Diffusion coefficient of an exclusion process whose hops depend on four neighbours

Each site of an infinite chain is empty (0) or holds a particle (1). Strings of adjacent sites change at these rates:
001000 ⇌ 000100: 5 both ways
001001 ⇌ 000101: 2 both ways
001010 ⇌ 000110: 3 both ways
001011 ⇌ 000111: 3 both ways
011000 ⇌ 010100: 3 both ways
011001 ⇌ 010101: 3 both ways
011010 ⇌ 010110: 1 both ways
011011 ⇌ 010111: 1 both ways
101000 ⇌ 100100: 2 both ways
101001 ⇌ 100101: 3 both ways
101010 ⇌ 100110: 3 both ways
101011 ⇌ 100111: 3 both ways
111000 ⇌ 110100: 3 both ways
111001 ⇌ 110101: 3 both ways
111010 ⇌ 110110: 1 both ways
111011 ⇌ 110111: 1 both ways
In equilibrium the sites are independent, and 0, 1 have probabilities 1/4, 3/4. Particles are conserved, so there is no gap: if nothing else is conserved, hydrodynamics predicts that a wave of small wave number k relaxes at the rate Dk². Bound the Green–Kubo coefficient D.

Bounds are rounded outwards (lower ones down, upper ones up). Percentages come from the printed bounds, and the one after “at least” is rounded down.

The density is 3/4, and the particle number's variance per site is χ = 3/16. By the Varadhan–Spohn formula, Dχ is the infimum of ΣPc(d + δG)². The sum is over the forward moves, of probability P, rate c and particle displacement d, and δG is the change in any weighted count G of local patterns. G = 0 gives Dχ ≤ (3/4096)(5) + (9/4096)(2) + (9/4096)(3) + (27/4096)(3) + (9/4096)(3) + (27/4096)(3) + (27/4096) + (81/4096) + (9/4096)(2) + (27/4096)(3) + (27/4096)(3) + (81/4096)(3) + (27/4096)(3) + (81/4096)(3) + (81/4096) + (243/4096) = 357/1024, so D ≤ 119/64.

Upper bounds. Let N count a pattern, with * for any site. Scaling one count optimally removes b²/A, where b = ΣPc·d·δG and A = ΣPc·δG². For G = N(1*11) − N(11*1), the flux Pc, in units of 1/32768, splits by (d, δG) as (1, −1): 2835, (1, 0): 7104, (1, 1): 1107, (1, 2): 378. The distinct gains from a pattern of up to 5 sites that contains no 0, alone or less its mirror image:
G | b | A | D ≤
N(1*11) | −243/16384 | 0.1236 | 1.850
N(1*111) | −729/65536 | 0.1335 | 1.855
N(1*11) − N(11*1) | −243/8192 | 0.1664 | 1.832
N(1*111) − N(111*1) | −729/32768 | 0.1622 | 1.844
Together, N(1*11) − N(11*1) and N(1**11) − N(11**1) have A = [[2727/16384,−2727/131072], [−2727/131072,15579/131072]] and b = (−243/8192, 0). The weights −A⁻¹b = (0.182, 48/1505) remove b·A⁻¹b, and give D ≤ 1.831.

Lower bounds. Take other reversible rates a, of either sign, on the same moves, such that forward minus backward rates in a window equal h(window less its last site) − h(window less its first). Then ΣPa·δG = 0 for every G, and Cauchy–Schwarz gives Dχ ≥ (ΣPad)²/Σ(Pa²/c).
With each rule padded to 6 sites, take a = 2 for 001000→000100, 3 for 001001→000101, 2 for 001010→000110, 2 for 001011→000111, 2 for 011000→010100, 3 for 011001→010101, 1 for 011010→010110, 1 for 011011→010111, 3 for 101000→100100, 4 for 101001→100101, 3 for 101010→100110, 3 for 101011→100111, 2 for 111000→110100, 3 for 111001→110101, 1 for 111010→110110, 1 for 111011→110111. Then h = 2[**1**] + [**1*1] − [**111] − [*1**1] + [*1*1*] + [*1*11] − [*111*] − [1**1*] + [1*1**] + [11*1*] − [111**], where brackets test a pattern. So Dχ ≥ (87/256)²/(7017/20480), and D ≥ 1.797.

Optimizing over all patterns, or all such rates, within a window:
sites | independent choices of a | D ≥ | D ≤ | seconds
2 | – | – | 1.860 | 0.01
3 | – | – | 1.860 | <0.01
4 | – | – | 1.8312 | <0.01
5 | – | – | 1.8304 | 0.01
6 | 4 | 1.802 | 1.8252 | 0.02
7 | – | – | 1.8244 | 0.1
8 | 10 | 1.8162 | 1.8243 | 0.5
10 | 32 | 1.8214 | – | 1

So 1.8214 ≤ D ≤ 1.8243, a width of 0.16% of the upper bound. The uncorrelated estimate G = 0 is too high by at least 1.9%. With the same rates at other densities (a on 8 sites, G on 7):
density | bound from G = 0 | D ≥ | D ≤
1/4 | 3.297 | 3.105 | 3.183
1/2 | 2.500 | 2.339 | 2.393
9/10 | 1.379 | 1.371 | 1.373
27/28 | 1.141 | 1.139 | 1.140